Proving Temple's hypothesis for ¹A₁, ³B₂ and ¹B₂ in CH₂⁶⁺ (isosceles triangle with apex angle 150°, R = 1 bohr)

Two electrons move in the continuum around fixed nuclei: H(1) and H(2) are each a distance R from C, at an angle of 150°, where R = 1. In atomic units Ĥ = h₁ + h₂ + 1/r₁₂, with h = −∇²/2 − 1/r_H(1) − 6/r_C − 1/r_H(2). Energies omit the nuclear repulsion, 2·6/1 + 1/1.932 ≈ 12.518. The point group is C2v, with H(1) at (0, 0.97, −0.19), C at (0, 0, 0.06) and H(2) at (0, −0.97, −0.19). In each of the sectors ¹A₁ (totally symmetric), ³B₂ (transforming like y) and ¹B₂, the levels are E₀ ≤ E₁ ≤ …, with each multiplet counted once. How much repulsion must a bound on E₁ keep for Temple's inequality to bound E₀?

Bounds are rounded outwards (lower ones and ρ down, upper ones up). Gaps and widths come from the printed numbers, and the gaps are rounded up.

For a normalized ψ of K symmetrized correlated Gaussians, λ = ⟨Ĥ⟩ is an upper bound and r = (Ĥ − λ)ψ is the residual. If λ < ρ ≤ E₁, then (Ĥ − E₀)(Ĥ − ρ) ≥ 0, which gives Temple's E₀ ≥ λ − ‖r‖²/(ρ − λ). Even with half its kinetic energy, h is certified to stay above −40. So with T the electrons' kinetic energy and any s > 0, Ĥ + c ≥ (T + s)/2 for c = 80 + s/2. Dividing the product by Ĥ + c discounts the residual's short wavelengths, and gives the weighted bound E₀ ≥ λ − μ(ρ + c)/(ρ − λ) for a certified μ ≥ 2⟨r|(T + s)⁻¹|r⟩. Both norms are rounded up far enough to cover the rounding of λ.

The states of h below −1.62 are counted by the eigenvalues above 1 of its Birman–Schwinger kernel. Expanding that in 1950 Sturmians, with a bound on the rest, shows that eigenvalue number 31 is at most 0.917, so there are only 30: 13×a₁ + 7×b₂ + 7×b₁ + 3×a₂. Gaussian orbitals |i⟩ approximate those, and 4×b₂ + 7×a₁ + 3×b₁ + a₂ more, marked °, allow for correlation. Bounds on their residuals prove h ≥ Σ eᵢ|i⟩⟨i| − 1.62(1 − P), where P projects on all 45. These are the main ones used below, with their radius about the centre of charge, their mean inverse distance from each kind of centre (which shows where they sit) and their e:

orbital | √⟨r²⟩ | ⟨1/r_H(1)⟩ | ⟨1/r_C⟩ | e
1a₁ | 0.295 | 1.00 | 6.00 | −20.005
1b₂ | 0.874 | 1.24 | 1.51 | −6.848
2a₁ | 0.944 | 1.10 | 1.57 | −6.567
3a₁ | 0.94 | 0.83 | 1.58 | −6.120
4a₁ | 1.4 | 1.01 | 0.90 | −3.785
2b₂ | 1.5 | 0.86 | 0.88 | −3.539
3b₂ | 1.8 | 0.70 | 0.81 | −3.266
6a₁ | 1.9 | 0.61 | 0.78 | −3.144
4b₂ | 2.3 | 0.63 | 0.55 | −2.148
6b₂ | 2.9 | 0.46 | 0.48 | −1.962
8b₂° | 2.0 | 1.01 | 1.10 | −0.757
16a₁° | 2.0 | 0.79 | 1.30 | −0.362
10b₂° | 1.1 | 1.17 | 1.69 | 0.317
20a₁° | 0.48 | 1.01 | 10.03 | 14.686

Without repulsion a configuration has its bare energy, the sum of its e. A state with an electron outside P is only known to lie above −20.005 − 1.62 = −21.625, a ceiling on every bound from these orbitals. Bazley's projection restores part of the repulsion: by Cauchy–Schwarz, 1/r₁₂ is at least the operator that is (Q r₁₂ Q)⁻¹ on a set Q of configurations and 0 elsewhere, so that replacement lowers every level. A bound is set either by an eigenvalue of the matrix inside Q or by something left outside. Q starts from the lowest two configurations. Each later step adds the lowest one outside if that holds the bound down, and otherwise the one that gains most at that step. The first few give a certificate: with their bare energies D on a diagonal and a rounded matrix M ≥ Q r₁₂ Q, completing squares in D + M⁻¹ − x leaves as many negative ones as there are eigenvalues below x. That is done with the exact M⁻¹ and shown rounded, without terms under 0.0005, and rounding M and x can leave it a little below the table's row for the same configurations. The conclusions use each table's last row, and not these short certificates. Each table also shows how far below λ the two bounds on E₀ fall with that ρ, rounded up.

¹A₁ has 20·21/2 (a₁⊗a₁) + 11·12/2 (b₂⊗b₂) + 10·11/2 (b₁⊗b₁) + 4·5/2 (a₂⊗a₂) = 341 configurations. With K = 128 (18 s), λ = −36.4089541, ‖r‖² = 6.18, s = 20, c = 90 and μ = 2.40×10⁻⁶.

added to Q | its bare energy | ρ set by | ρ | ρ − λ | Temple gap | weighted gap
nothing |  | 1a₁ 2a₁ | −26.572 | 9.8369541 | 0.629 | 0.0000155
(1a₁)² | −20.005 − 20.005 = −40.010 | 1a₁ 2a₁ | −26.572 | 9.8369541 | 0.629 | 0.0000155
1a₁ 2a₁ | −20.005 − 6.567 = −26.572 | 1a₁ 3a₁ | −26.125 | 10.2839541 | 0.601 | 0.0000150
1a₁ 3a₁ | −20.005 − 6.120 = −26.125 | Q's matrix | −25.462 | 10.9469541 | 0.565 | 0.0000142
1a₁ 6a₁ | −20.005 − 3.144 = −23.149 | Q's matrix | −25.429 | 10.9799541 | 0.563 | 0.0000142
1a₁ 20a₁° | −20.005 + 14.686 = −5.319 | Q's matrix | −25.408 | 11.0009541 | 0.562 | 0.0000141
1a₁ 16a₁° | −20.005 − 0.362 = −20.367 | Q's matrix | −25.386 | 11.0229541 | 0.561 | 0.0000141
all 341 |  | Q's matrix | −25.217 | 11.1919541 | 0.553 | 0.0000139

Dropping the repulsion already gives ρ > λ. For the first three, with x = −25.463:

rows of M | rows of M⁻¹, to four decimals | diagonal of D + M⁻¹ − x
0.365  −0.092  0.060 | 2.8357  0.2675  −0.1737 | −11.7113
−0.092  0.924  −0.079 | 0.2675  1.1161  0.0841 | 0.0071
0.060  −0.079  0.858 | −0.1737  0.0841  1.1854 | 0.5234

The quadratic form is about −11.711(v₁ − 0.023v₂ + 0.015v₃)² + 0.526(v₃ + 0.152v₂)² + 0.0010v₂². Outside Q nothing is below 1a₁ 4a₁ at −23.790, so E₁ ≥ −25.463, against the table's −25.462.

³B₂ has 20·11 (a₁⊗b₂) + 10·4 (b₁⊗a₂) = 260 configurations. With K = 128 (15 s), λ = −25.538482, ‖r‖² = 5.30, s = 20, c = 90 and μ = 1.25×10⁻⁵.

added to Q | its bare energy | ρ set by | ρ | ρ − λ | Temple gap | weighted gap
nothing |  | 1a₁ 2b₂ | −23.544 | 1.994482 | 2.66 | 0.000417
1a₁ 1b₂ | −20.005 − 6.848 = −26.853 | 1a₁ 2b₂ | −23.544 | 1.994482 | 2.66 | 0.000417
1a₁ 2b₂ | −20.005 − 3.539 = −23.544 | 1a₁ 3b₂ | −23.271 | 2.267482 | 2.34 | 0.000368
1a₁ 3b₂ | −20.005 − 3.266 = −23.271 | Q's matrix | −22.829 | 2.709482 | 1.96 | 0.000310
1a₁ 6b₂ | −20.005 − 1.962 = −21.967 | Q's matrix | −22.806 | 2.732482 | 1.94 | 0.000308
1a₁ 8b₂° | −20.005 − 0.757 = −20.762 | Q's matrix | −22.790 | 2.748482 | 1.93 | 0.000306
1a₁ 10b₂° | −20.005 + 0.317 = −19.688 | Q's matrix | −22.775 | 2.763482 | 1.92 | 0.000305
all 260 |  | Q's matrix | −22.748 | 2.790482 | 1.90 | 0.000302

Dropping the repulsion already gives ρ > λ. For the first three, with x = −22.83:

rows of M | rows of M⁻¹, to four decimals | diagonal of D + M⁻¹ − x
0.876  −0.145  −0.221 | 1.1984  0.1128  0.1514 | −2.8246
−0.145  1.431  0.082 | 0.1128  0.7114  −0.0198 | −0.0026
−0.221  0.082  1.688 | 0.1514  −0.0198  0.6132 | 0.1722

The quadratic form is about −2.825(v₁ − 0.040v₂ − 0.054v₃)² + 0.180(v₃ − 0.076v₂)² + 0.0008v₂². Outside Q nothing is below 1a₁ 4b₂ at −22.153, so E₁ ≥ −22.83, against the table's −22.829.

¹B₂ has 20·11 (a₁⊗b₂) + 10·4 (b₁⊗a₂) = 260 configurations. With K = 128 (19 s), λ = −25.397974, ‖r‖² = 6.09, s = 20, c = 90 and μ = 1.56×10⁻⁵.

added to Q | its bare energy | ρ set by | ρ | ρ − λ | Temple gap | weighted gap
nothing |  | 1a₁ 2b₂ | −23.544 | 1.853974 | 3.29 | 0.000560
1a₁ 1b₂ | −20.005 − 6.848 = −26.853 | 1a₁ 2b₂ | −23.544 | 1.853974 | 3.29 | 0.000560
1a₁ 2b₂ | −20.005 − 3.539 = −23.544 | 1a₁ 3b₂ | −23.271 | 2.126974 | 2.87 | 0.000490
1a₁ 3b₂ | −20.005 − 3.266 = −23.271 | Q's matrix | −22.819 | 2.578974 | 2.37 | 0.000407
1a₁ 6b₂ | −20.005 − 1.962 = −21.967 | Q's matrix | −22.796 | 2.601974 | 2.35 | 0.000403
1a₁ 8b₂° | −20.005 − 0.757 = −20.762 | Q's matrix | −22.778 | 2.619974 | 2.33 | 0.000401
1a₁ 10b₂° | −20.005 + 0.317 = −19.688 | Q's matrix | −22.761 | 2.636974 | 2.31 | 0.000398
all 260 |  | Q's matrix | −22.731 | 2.666974 | 2.29 | 0.000394

Dropping the repulsion already gives ρ > λ. For the first three, with x = −22.82:

rows of M | rows of M⁻¹, to four decimals | diagonal of D + M⁻¹ − x
0.829  −0.161  −0.241 | 1.2845  0.1358  0.1784 | −2.7485
−0.161  1.424  0.075 | 0.1358  0.7183  −0.0126 | −0.0057
−0.241  0.075  1.678 | 0.1784  −0.0126  0.6221 | 0.1711

The quadratic form is about −2.748(v₁ − 0.049v₂ − 0.065v₃)² + 0.183(v₃ − 0.021v₂)² + 0.0009v₂². Outside Q nothing is below 1a₁ 4b₂ at −22.153, so E₁ ≥ −22.82, against the table's −22.819.

Below, E₀ is enclosed by λ and the smallest gap. Separate Ritz calculations bound E₁ from above. The width of E₀'s enclosure is given relative to the ionization energy (the ion's ground energy, from a separate trial function, less this level's upper bound: −20.001 + 36.408 = 16.407 for ¹A₁, −20.001 + 25.538 = 5.537 for ³B₂, −20.001 + 25.397 = 5.396 for ¹B₂).

sector | leading configurations of E₀ → E₁ (uncertified) | E₀ | width | E₁ | E₁ − E₀
¹A₁ | (1a₁)² (99%) → 1a₁ 2a₁ (95%) | [−36.4089680, −36.4089541] | 0.000085% | [−25.217, −25.165] | [11.191, 11.244]
³B₂ | 1a₁ 1b₂ (98%) → 1a₁ 2b₂ (96%) | [−25.538784, −25.538482] | 0.0055% | [−22.748, −22.727] | [2.790, 2.812]
¹B₂ | 1a₁ 1b₂ (97%) → 1a₁ 2b₂ (92%) | [−25.398368, −25.397974] | 0.0073% | [−22.731, −22.706] | [2.666, 2.693]

The second Ritz value of ψ's Gaussians, −25.022 in ¹A₁, −22.550 in ³B₂ and −22.494 in ¹B₂, is above E₁ and would be a false ρ. The lowest triplet is ³B₂, as the same methods give ³A₁ ≥ −25.400, ³B₁ ≥ −24.886 and ³A₂ ≥ −22.663.